Adsorbed layer on the honeycomb lattice, with a hard core, V₂, V₃ and V₄

The infinite honeycomb lattice consists of the integer points (x, y) with x − y not divisible by 3, with metric R² = x² + xy + y². Each site has an occupation n = 0 or 1, and H = Σ V nᵢnⱼ, counting each pair once, with couplings labelled by symmetry class. No two particles may form a pair of class 1. The particles model adatoms on the threefold hollows of a close-packed layer, ignoring any lower symmetry of the substrate.

class | R² | example | pairs per site
1 | 1 | (1,0) to (0,1) | 3/2
2 | 3 | (2,0) to (0,1) | 3
3 | 4 | (−1,0) to (1,0) | 3/2
4 | 7 | (−2,0) to (0,1) | 3

Bound the least energy per site E₀ at each coverage θ from 0 to close packing, for (V₂, V₃, V₄) = (3, 1, 1), (10, 9, 1), (4, 2, 1), (10, −7, 8), (20, 9, 2), (6, −2, 1) and (8, 3, −3).

With spatial averages θ = ⟨n⟩ and P = ⟨nᵢnⱼ⟩, the energy per site is E = 3V₂P₂ + (3/2)V₃P₃ + 3V₄P₄. An inequality that holds in every state of a small cluster can be averaged over all the cluster's symmetry images. That makes it a linear constraint on these moments in any configuration, periodic or not. Below, a, b, c, … are the values on a cluster's sites, in order, and brackets give the classes of their pairs. Coexisting domains of two structures attain the chord between their points (θ, E). Kanamori's method proves a chord to be E₀ by writing E minus the chord as a sum of nonnegative terms.

For (3, 1, 1), E = 9P₂ + (3/2)P₃ + 3P₄. A search of periodic cells suggests these structures, with moments (θ, P₂, P₃, P₄):
I: the empty lattice; (0, 0, 0, 0); E = 0
II: particles only at (0,1), with periods (3,0), (0,3) (6-site √3×√3 cell); (1/6, 0, 0, 0); E = 0
III: particles only at (0,1), (2,1), with periods (2,2), (−2,4) (8-site 2×2 cell); (1/4, 0, 1/4, 0); E = 3/8
IV: particles only at (2,0), (0,1), with periods (3,0), (0,3) (6-site √3×√3 cell); (1/3, 1/6, 0, 0); E = 3/2
V: particles only where x − y ≡ 2 mod 3 (2-site cell); (1/2, 1/2, 0, 0); E = 9/2

Chord I–II is exact, as E = 9P₂ + (3/2)P₃ + 3P₄ ≥ 0.
On the 6-site cluster a (1,−1), b (1,0), c (2,0), d (−1,1), e (0,1), f (0,2) [ab, bc, be, de, ef excluded; ac, ae, bd, bf, ce, df in class 2; ad, cf in 3; af, cd in 4], the integer N = a+b+c+d+e+f has ⟨N⟩ = 6θ and ⟨N²⟩ = 6θ + 12P₂ + 4P₃ + 4P₄, so (N−1)(N−2) ≥ 0 gives L₁ = 1 − 6θ + 6P₂ + 2P₃ + 2P₄ ≥ 0.
Chord II–III is exact, as E − ((9/2)θ − 3/4) = (3/4)L₁ + (9/2)P₂ + (3/2)P₄ ≥ 0.
On the parallelogram a (1,0), b (2,0), c (−1,1), d (0,1) [ab, ad, cd excluded; ac, bd in 2; bc in 4], N = a+b+c+d has ⟨N⟩ = 4θ and ⟨N²⟩ = 4θ + 4P₂ + 2P₄, so (N−1)(N−2) ≥ 0 gives L₂ = 1 − 4θ + 2P₂ + P₄ ≥ 0.
On a (1,0), b (2,0), c (−1,1), d (0,1), e (0,2) [ab, ad, cd, de excluded; ac, ae, bd, ce in 2; be in 3; bc in 4], N = a+b+c+d+e has ⟨N⟩ = 5θ and ⟨N²⟩ = 5θ + 8P₂ + 2P₃ + 2P₄, so (N−1)(N−2) ≥ 0 gives L₃ = 1 − 5θ + 4P₂ + P₃ + P₄ ≥ 0.
Chord III–IV is exact, as E − ((27/2)θ − 3) = (3/2)L₂ + (3/2)L₃ ≥ 0.
On a (1,0), b (2,0), c (0,1), d (0,2) [ab, ac, cd excluded; ad, bc in 2; bd in 3], N = a+b+c+d has ⟨N⟩ = 4θ and ⟨N²⟩ = 4θ + 4P₂ + 2P₃, so (N−1)(N−2) ≥ 0 gives L₄ = 1 − 4θ + 2P₂ + P₃ ≥ 0.
Chord IV–V is exact, as E − (18θ − 9/2) = 3L₂ + (3/2)L₄ ≥ 0.
On (1,0), (0,1) [excluded], L₅ = ⟨(1−a)(1−b)⟩ = 1 − 2θ ≥ 0.
Also 1/2 − θ = (1/2)L₅, so V is close-packed.

So at chemical potential μ the ground state has θ = 1/6 for 0 < μ < 9/2, θ = 1/4 for 9/2 < μ < 27/2 and θ = 1/3 for 27/2 < μ < 18. A linear program at fixed θ also bounds E₀, starting from the range that the one-site moment leaves each term alone (Fréchet's inequalities). The table gives its bound at the θ of II, III, IV and V as larger clusters are admitted, and the worst gap there, relative to |E| = 9/2 of V.

θ | 1/6 | 1/4 | 1/3 | 1/2 | gap
each term alone (Fréchet) | 0 | 0 | 0 | 0 | 100%
plus L on ≤ 2 sites | 0 | 0 | 0 | 0 | 100%
plus L on ≤ 4 sites | 0 | 0 | 3/2 | 9/2 | 8.3%
plus L on ≤ 5 sites | 0 | 3/8 | 3/2 | 9/2 | 0
plus L on ≤ 6 sites | 0 | 3/8 | 3/2 | 9/2 | 0

For (10, 9, 1), E = 30P₂ + (27/2)P₃ + 3P₄. The candidates are:
I: θ = 0, E = 0
II: θ = 1/6, E = 0
IV: θ = 1/3, E = 5
V: θ = 1/2, E = 15

Chord I–II is exact, as E = 30P₂ + (27/2)P₃ + 3P₄ ≥ 0.
On the regular hexagon a (1,0), b (2,0), c (0,1), d (2,1), e (0,2), f (1,2) [ab, ac, bd, ce, df, ef excluded; ad, ae, bc, bf, cf, de in 2; af, be, cd in 3], N = a+b+c+d+e+f has ⟨N⟩ = 6θ and ⟨N²⟩ = 6θ + 12P₂ + 6P₃, so (N−1)(N−2) ≥ 0 gives L₆ = 1 − 6θ + 6P₂ + 3P₃ ≥ 0.
Chord II–IV is exact, as E − (30θ − 5) = (3/2)L₁ + (7/2)L₆ ≥ 0.
Chord IV–V is exact, as E − (60θ − 15) = 3L₂ + 12L₄ + (3/2)P₃ ≥ 0.
So θ = 1/6 for 0 < μ < 30 and θ = 1/3 for 30 < μ < 60. At θ = 1/2 the linear program's bound, with Fréchet's inequalities always kept, drops from 15 to 57/4 without L₂ and 11 without L₄. No other single L matters there.

For (4, 2, 1), E = 12P₂ + 3P₃ + 3P₄. The candidates are:
I: θ = 0, E = 0
II: θ = 1/6, E = 0
VI: particles only where 4x − y ≡ 1, 11 mod 12 (8-site cell); (1/4, 0, 1/6, 1/12); E = 3/4
IV: θ = 1/3, E = 2
V: θ = 1/2, E = 6

Chord I–II is exact, as E = 12P₂ + 3P₃ + 3P₄ ≥ 0.
Chord II–VI is exact, as E − (9θ − 3/2) = (3/2)L₁ + 3P₂ ≥ 0.
Chord VI–IV is exact, as E − (15θ − 3) = 3L₃ ≥ 0.
Chord IV–V is exact, as E − (24θ − 6) = 3L₂ + 3L₄ ≥ 0.
So θ = 1/6 for 0 < μ < 9, θ = 1/4 for 9 < μ < 15 and θ = 1/3 for 15 < μ < 24. At θ = 1/2 the linear program's bound drops from 6 to 9/2 without L₂ and 5 without L₄. No other single L matters there.

For (10, −7, 8), E = 30P₂ − (21/2)P₃ + 24P₄. The candidates are:
I: θ = 0, E = 0
III: θ = 1/4, E = −21/8
V: θ = 1/2, E = 15

On (−1,0), (1,0), (0,1) [bc excluded; ac in 2; ab in 3], (b+c−a)(b+c−a−1) ≥ 0 gives L₇ = θ − P₂ − P₃ ≥ 0.
Chord I–III is exact, as E + (21/2)θ = (21/2)L₇ + (81/2)P₂ + 24P₄ ≥ 0.
Chord III–V is exact, as E − ((141/2)θ − 81/4) = (81/4)L₂ + (21/2)L₇ + (15/4)P₄ ≥ 0.
So θ = 1/4 for −21/2 < μ < 141/2. At θ = 1/2 the linear program's bound drops from 15 to 39/4 without L₇. No other single L matters there.

For (20, 9, 2), E = 60P₂ + (27/2)P₃ + 6P₄. The candidates are:
I: θ = 0, E = 0
II: θ = 1/6, E = 0
VI: θ = 1/4, E = 11/4
VII: particles only at (0,−1), (2,0), (0,1), (1,3), with periods (3,−3), (3,3) (12-site cell); (1/3, 1/9, 1/9, 1/6); E = 55/6
VIII: particles only where 4x − y ≡ 1, 4, 7, 14, 16 mod 21 (14-site √7×√7 cell); (5/14, 1/7, 1/7, 1/7); E = 159/14
IX: particles only where 2x − 5y ≡ 1, 2, 5, 13, 16, 17 mod 24 (16-site cell); (3/8, 1/6, 1/6, 1/6); E = 53/4
X: particles only at (0,−4), (0,−1), (−4,0), (4,0), (8,0), (0,1), (2,1), (5,1), (1,3), (1,5), (0,7), (1,8), with periods (3,3), (−6,9) (30-site cell); (2/5, 2/9, 7/45, 7/45); E = 491/30
XI: particles only at (0,−4), (1,−3), (−1,−2), (2,−2), (0,−1), (−2,0), (2,0), (5,0), (7,0), (−4,1), (0,1), (3,1), (−2,2), (1,2), (4,2), (6,2), (−1,3), (2,3), (0,4), (3,4), (1,5), (2,6), (4,6), (0,7), with periods (−4,8), (9,3) (56-site cell); (3/7, 25/84, 5/42, 5/42); E = 565/28
V: θ = 1/2, E = 30

Chord I–II is exact, as E = 60P₂ + (27/2)P₃ + 6P₄ ≥ 0.
Chord II–VI is exact, as E − (33θ − 11/2) = 3L₁ + (5/2)L₆ + 27P₂ ≥ 0.
On the centred triangle a (1,−1), b (1,0), c (2,0), d (0,1) [ab, bc, bd excluded; ac, ad, cd in 2], N = a+b+c+d has ⟨N⟩ = 4θ and ⟨N²⟩ = 4θ + 6P₂, so (N−1)(N−2) ≥ 0 gives L₈ = 1 − 4θ + 3P₂ ≥ 0.
On the sites of L₁, N = a+2b+c+d+2e+f has ⟨N⟩ = 8θ and ⟨N²⟩ = 12θ + 20P₂ + 4P₃ + 4P₄, so (N−2)(N−3) ≥ 0 gives L₉ = 3 − 14θ + 10P₂ + 2P₃ + 2P₄ ≥ 0.
Chord VI–VII is exact, as E − (77θ − 33/2) = (5/2)L₆ + 5L₈ + 3L₉ ≥ 0.
Chord VII–VIII is exact, as E − (92θ − 43/2) = (15/2)L₄ + 5L₈ + 3L₉ ≥ 0.
Chord VIII–IX is exact, as E − (106θ − 53/2) = 6L₂ + (27/2)L₄ + 7L₈ ≥ 0.
On a (−1,0), b (1,0), c (2,0), d (−1,1), e (0,1), f (2,1), g (−2,2), k (0,2), l (1,2), add these lines, whose means follow the arrows:
  −(b + d + e + k) − 2(a + g) → −8θ
  ae + ag + bd + dk + eg − (ce + el) → 3P₂
  ab + gk − (bl + ck + ef) → −P₃
  −(cd + dl) → −2P₄
  ac + gl − 2df → 0, in a further class 5, with R² = 9
Over 85 allowed states the least sum is −3, so L₁₀ = 3 − 8θ + 3P₂ − P₃ − 2P₄ ≥ 0.
Chord IX–X is exact, as E − ((374/3)θ − 67/2) = (32/3)L₂ + (95/6)L₄ + (7/3)L₁₀ ≥ 0.
On a cluster of 16 sites, optimized weights (not listed), checked on all 2,926 allowed states, give L₁₁ = 21θ − 20P₂ − 10P₃ − 15P₄ ≥ 0.
Chord X–XI is not proved: E − ((1601/12)θ − 4891/132) = (719/44)L₂ + (1367/66)L₄ + (7/22)L₇ + (91/132)L₁₁ ≥ 0 falls 7/132 short.
Chord XI–V is not proved: E − ((275/2)θ − 428/11) = (237/22)L₂ + (619/22)L₄ + (126/11)L₇ + (7/22)L₁₁ ≥ 0 falls 7/44 short, at moments (5/11, 4/11, 1/11, 1/11) for which no structure was found.
So θ = 1/6 for 0 < μ < 33, θ = 1/4 for 33 < μ < 77, θ = 1/3 for 77 < μ < 92, θ = 5/14 for 92 < μ < 106 and θ = 3/8 for 106 < μ < 374/3. This leaves out the structures next to an unproved chord. At θ = 1/2 the linear program's bound drops from 30 to 138/5 without L₄ and 593/20 without L₇. No other single L matters there.

For (6, −2, 1), E = 18P₂ − 3P₃ + 3P₄. The candidates are:
I: θ = 0, E = 0
III: θ = 1/4, E = −3/4
XII: particles only at (0,−1), (5,0), (0,1), (2,1), (1,3), (1,5), with periods (3,3), (−3,6) (18-site 3×3 cell); (1/3, 1/9, 2/9, 1/9); E = 5/3
IX: θ = 3/8, E = 3
X: θ = 2/5, E = 4
XI: θ = 3/7, E = 75/14
V: θ = 1/2, E = 9

Chord I–III is exact, as E + 3θ = 3L₇ + 21P₂ + 3P₄ ≥ 0.
Chord III–XII is exact, as E − (29θ − 8) = 3L₂ + 3L₇ + 5L₈ ≥ 0.
On the sites of L₁₀, add:
  2f − (b + e + k) − 2(a + g) − 3d → −8θ
  2(bd + dk) + ae + ag + eg − (bf + ce + el + fk) → 3P₂
  ab + gk − (bl + ck) − 3ef → −3P₃
  ac + gl − 2df → 0, in class 5
Over 85 allowed states the least sum is −3, so L₁₂ = 3 − 8θ + 3P₂ − 3P₃ ≥ 0.
Chord XII–IX is exact, as E − (32θ − 9) = 3L₂ + 3L₈ + L₁₂ ≥ 0.
Chord IX–X is exact, as E − (40θ − 12) = 3L₂ + 3L₄ + 2L₁₂ ≥ 0.
Chord X–XI is not proved: E − ((95/2)θ − 331/22) = (261/22)L₂ + (35/11)L₄ + (3/11)L₇ + (13/22)L₁₁ ≥ 0 falls 1/22 short.
Chord XI–V is not proved: E − (51θ − 183/11) = (78/11)L₂ + (105/11)L₄ + (108/11)L₇ + (3/11)L₁₁ ≥ 0 falls 3/22 short, at moments (5/11, 4/11, 1/11, 1/11) for which no structure was found.
So θ = 1/4 for −3 < μ < 29, θ = 1/3 for 29 < μ < 32 and θ = 3/8 for 32 < μ < 40. This leaves out the structures next to an unproved chord. At θ = 1/2 the linear program's bound drops from 9 to 42/5 without L₄ and 87/10 without L₇. No other single L matters there.

For (8, 3, −3), E = 24P₂ + (9/2)P₃ − 9P₄. The candidates are:
I: θ = 0, E = 0
XIII: particles only where 4x − y ≡ 1, 8 mod 18 (12-site cell); (1/6, 0, 0, 1/12); E = −3/4
VI: θ = 1/4, E = 0
XIV: particles only where x − y ≡ 1, 5 mod 9 (6-site cell); (1/3, 1/9, 1/9, 2/9); E = 7/6
IX: θ = 3/8, E = 13/4
X: θ = 2/5, E = 139/30
XI: θ = 3/7, E = 185/28
V: θ = 1/2, E = 12

On a (1,0), b (0,1), c (3,1), d (0,2) [ab, bd excluded; ad in 2; ac, cd in 4; bc in 5], N = a+b−c+d has ⟨N⟩ = 2θ and ⟨N²⟩ = 4θ + 2P₂ − 4P₄ − 2P₅, so N(N−1) ≥ 0 gives θ + P₂ − 2P₄ − P₅ ≥ 0. On a (1,−1), b (−1,0), c (2,0), d (0,2) [ab, ac in 2; cd in 3; ad, bd in 4; bc in 5], N = a+b+c−d has ⟨N⟩ = 2θ and ⟨N²⟩ = 4θ + 4P₂ − 2P₃ − 4P₄ + 2P₅, so N(N−1) ≥ 0 gives θ + 2P₂ − P₃ − 2P₄ + P₅ ≥ 0. Adding these two cancels P₅ and leaves L₁₃ = 2θ + 3P₂ − P₃ − 4P₄ ≥ 0.
Chord I–XIII is exact, as E + (9/2)θ = (9/4)L₁₃ + (69/4)P₂ + (27/4)P₃ ≥ 0.
Chord XIII–VI is exact, as E − (9θ − 9/4) = (9/4)L₆ + (9/4)L₁₃ + (15/4)P₂ ≥ 0.
Chord VI–XIV is exact, as E − (14θ − 7/2) = (9/4)L₆ + (5/4)L₈ + (9/4)L₁₃ ≥ 0.
On a (2,−2), b (0,−1), c (1,−1), d (−1,0), e (1,0), f (2,0), g (−1,1), k (0,1), l (2,1), m (0,2), add:
  7d + b + g + k + m − c − 2(a + e + f) → 4θ
  3(ae + cf + em) − (be + eg) − 2ck − 3(dk + lm) − 4cd → −5P₂
  3af − bk − 2cg − 3kl − 4de → −7P₃
  3cl − (ak + bf + cm + fg) − 4(ad + dm) → −9P₄
  3al − (ag + bm + df) → 0, in class 5
Over 142 allowed states the least sum is −2, so L₁₄ = 2 + 4θ − 5P₂ − 7P₃ − 9P₄ ≥ 0.
Chord XIV–IX is exact, as E − (50θ − 31/2) = (23/2)L₄ + 2L₈ + L₁₄ ≥ 0.
Chord IX–X is exact, as E − ((166/3)θ − 35/2) = (27/2)L₄ + (2/3)L₁₂ + L₁₄ ≥ 0.
Chord X–XI is not proved: E − ((829/12)θ − 277/12) = (29/4)L₂ + (95/6)L₄ + (1/2)L₇ + (13/12)L₁₁ ≥ 0 falls 1/12 short.
On (0,−1), (1,0), (2,0) [bc excluded; ab in 2; ac in 4], (b+c−a)(b+c−a−1) ≥ 0 gives L₁₅ = θ − P₂ − P₄ ≥ 0.
Chord XI–V is not proved: E − ((151/2)θ − 26) = 26L₄ + (33/2)L₇ + (1/2)L₁₁ + (3/2)L₁₅ ≥ 0 falls 1/4 short, at moments (5/11, 4/11, 1/11, 1/11) for which no structure was found.
So θ = 1/6 for −9/2 < μ < 9, θ = 1/4 for 9 < μ < 14, θ = 1/3 for 14 < μ < 50 and θ = 3/8 for 50 < μ < 166/3. This leaves out the structures next to an unproved chord. At θ = 1/2 the linear program's bound drops from 12 to 117/10 without L₁₅. No other single L matters there.

The searches whose results were kept took 2 s.